Ground-state bootstrap of two planar rotors with cosine coupling

The angles φⱼ have period 2π, and nⱼ = −i ∂/∂φⱼ has no cut-off. H = n₁² + n₂² + V, with
  V = −6 cos φ₁ − 4 cos φ₂ − cos(φ₁ − φ₂).
Bound the ground energy E₀ on both sides.

Bounds, including derived ones, are rounded outwards (lower ones down, upper ones up). Gaps and growth factors come from the printed numbers.

The ground state is invariant under (φ₁, φ₂) → (−φ₁, −φ₂). For an angle θ, write i[H, θ] = 2κm with [θ, m] = i, and V′ = i[m, V]. The stationarity of m sin tθ is the recursion 2κt⟨m cos tθ m⟩ = ⟨V′ sin tθ⟩ − ½κt³⟨cos tθ⟩. For instance, at t = 1:
  θ = φ₁: κ = 1, m = n₁, V′ = 6 sin φ₁ + sin(φ₁ − φ₂)
    ⟨m cos θ m⟩ = 1.5 − 0.25⟨cos φ₁⟩ + 0.25⟨cos φ₂⟩ − 1.5⟨cos 2φ₁⟩ − 0.25⟨cos(2φ₁ − φ₂)⟩
  θ = φ₁ − φ₂: κ = 2, m = 0.5n₁ − 0.5n₂, V′ = 3 sin φ₁ − 2 sin φ₂ + sin(φ₁ − φ₂)
    ⟨m cos θ m⟩ = 0.125 + 0.25⟨cos φ₁⟩ + 0.375⟨cos φ₂⟩ − 0.25⟨cos(φ₁ − φ₂)⟩ − 0.375⟨cos(2φ₁ − φ₂)⟩ − 0.25⟨cos(φ₁ − 2φ₂)⟩ − 0.125⟨cos(2φ₁ − 2φ₂)⟩
  θ = φ₂: κ = 1, m = n₂, V′ = 4 sin φ₂ − sin(φ₁ − φ₂)
    ⟨m cos θ m⟩ = 1 + 0.25⟨cos φ₁⟩ − 0.25⟨cos φ₂⟩ − ⟨cos 2φ₂⟩ − 0.25⟨cos(φ₁ − 2φ₂)⟩

For a real periodic F, H is the local energy ε = (H exp F)/exp F plus a positive form in the operators ∂ⱼ − ∂ⱼF. Take
  F = 1.6 cos φ₁ + 1.3 cos φ₂ + 0.1 cos(φ₁ − φ₂)
  ∂₁F = −1.6 sin φ₁ − 0.1 sin(φ₁ − φ₂)
  ∂₂F = −1.3 sin φ₂ + 0.1 sin(φ₁ − φ₂)
  ε = −2.135 − 4.53 cos φ₁ − 2.86 cos φ₂ + 1.28 cos 2φ₁ − 0.8 cos(φ₁ − φ₂) + 0.845 cos 2φ₂ + 0.16 cos(2φ₁ − φ₂) + 0.13 cos(φ₁ − 2φ₂) + 0.01 cos(2φ₁ − 2φ₂)
A sum of squares proves ε ≥ −8.02, so E₀ ≥ −8.02. With more harmonics,
  F = 2.09 cos φ₁ + 1.7 cos φ₂ − 0.11 cos 2φ₁ + 0.15 cos(φ₁ − φ₂) − 0.09 cos 2φ₂ − 0.01 cos(2φ₁ − φ₂)
  ε = −3.6922 − 3.7007 cos φ₁ − 2.3119 cos φ₂ + 1.76105 cos 2φ₁ + 0.06 cos(φ₁ + φ₂) − 0.6582 cos(φ₁ − φ₂) + 1.085 cos 2φ₂ − 0.4598 cos 3φ₁ − 0.0018 cos(2φ₁ + φ₂) + 0.2635 cos(2φ₁ − φ₂) + 0.255 cos(φ₁ − 2φ₂) − 0.306 cos 3φ₂ + 0.0242 cos 4φ₁ − 0.0748 cos(3φ₁ − φ₂) + 0.0055 cos(2φ₁ − 2φ₂) − 0.027 cos(φ₁ − 3φ₂) + 0.0162 cos 4φ₂ + 0.0044 cos(4φ₁ − φ₂) − 0.0045 cos(3φ₁ − 2φ₂) + 0.0018 cos(2φ₁ − 3φ₂) + 0.00025 cos(4φ₁ − 2φ₂)
Now ε ≥ −7.788, so E₀ ≥ −7.788.

At level L, an operator O combines products of up to L of V's exponentials, and of up to L − 1 with one nⱼ. Every state has ⟨O†O⟩ ≥ 0, and the ground state is stationary and has ⟨O†[H, O]⟩ ≥ 0 too. The least and greatest ⟨H⟩ that they allow bound E₀, by exactly checked semidefinite duals. The gap is from the lower bound to the best trial energy, relative to the zero-point energy, E₀ − min V ≈ 3.29.

L | operators | lower, from ⟨O†O⟩ alone | lower | upper | gap | seconds
1 | 9 | −7.95 | −7.92 | none | 0.064 | 0.09
2 | 33 | −7.7186 | −7.7109 | −7.20 | 7.0×10⁻⁴ | 0.4
3 | 75 | −7.7100 | −7.708697 | −7.691 | 2.6×10⁻⁵ | 5
4 | 135 | −7.70896 | −7.7086191 | −7.7032 | 2.2×10⁻⁶ | 40

Trial states give E₀ ≤ −7.6997 (a product state) and E₀ ≤ −7.7086119 (all |nⱼ| ≤ 15). With constraints left out at level 2:

restriction | lower | distance from the best trial energy grows by
only multiples of one term's angle | −7.7109 | ×1.0
⟨O†[H, O]⟩ ≥ 0 only at level 1, stationarity kept | −7.7185 | ×4.3
no product of two exponentials | −7.724 | ×6.7
no new operator uses φ₁ | −7.7175 | ×3.9
no new operator uses φ₂ | −7.7168 | ×3.6

The constraints bound other means too. The last two columns are uncertified.

mean of | certified at level 2, with ⟨H⟩ ≤ the trial energy | an optimum of ⟨O†O⟩ ≥ 0 at level 1 | product state
cos(φ₁ − φ₂) | [0.7412, 0.7428] | 0.75 | 0.73
cos φ₁ | [0.86316, 0.86400] | 0.86 | 0.86
cos φ₂ | [0.8373, 0.8389] | 0.84 | 0.84
n₁² | [0.8548, 0.8589] | 0.74 | 0.86
n₁n₂ | [−0.0596, −0.0581] | −0.051 | 0 within 10⁻⁴
n₂² | [0.7077, 0.7144] | 0.60 | 0.71

O = −0.4 sin φ₁ − sin φ₂ has zero mean, ⟨O[H, O]⟩ ≤ 0.874 and ⟨O²⟩ ≥ 0.3, so E₁ − E₀ ≤ 2.914 (diagonalization gives 2.758). The harmonic approximation min V + ½Σω, with min V ≈ −11 and ω ≈ 3.03, 3.85, gives −7.56, which is provably too high.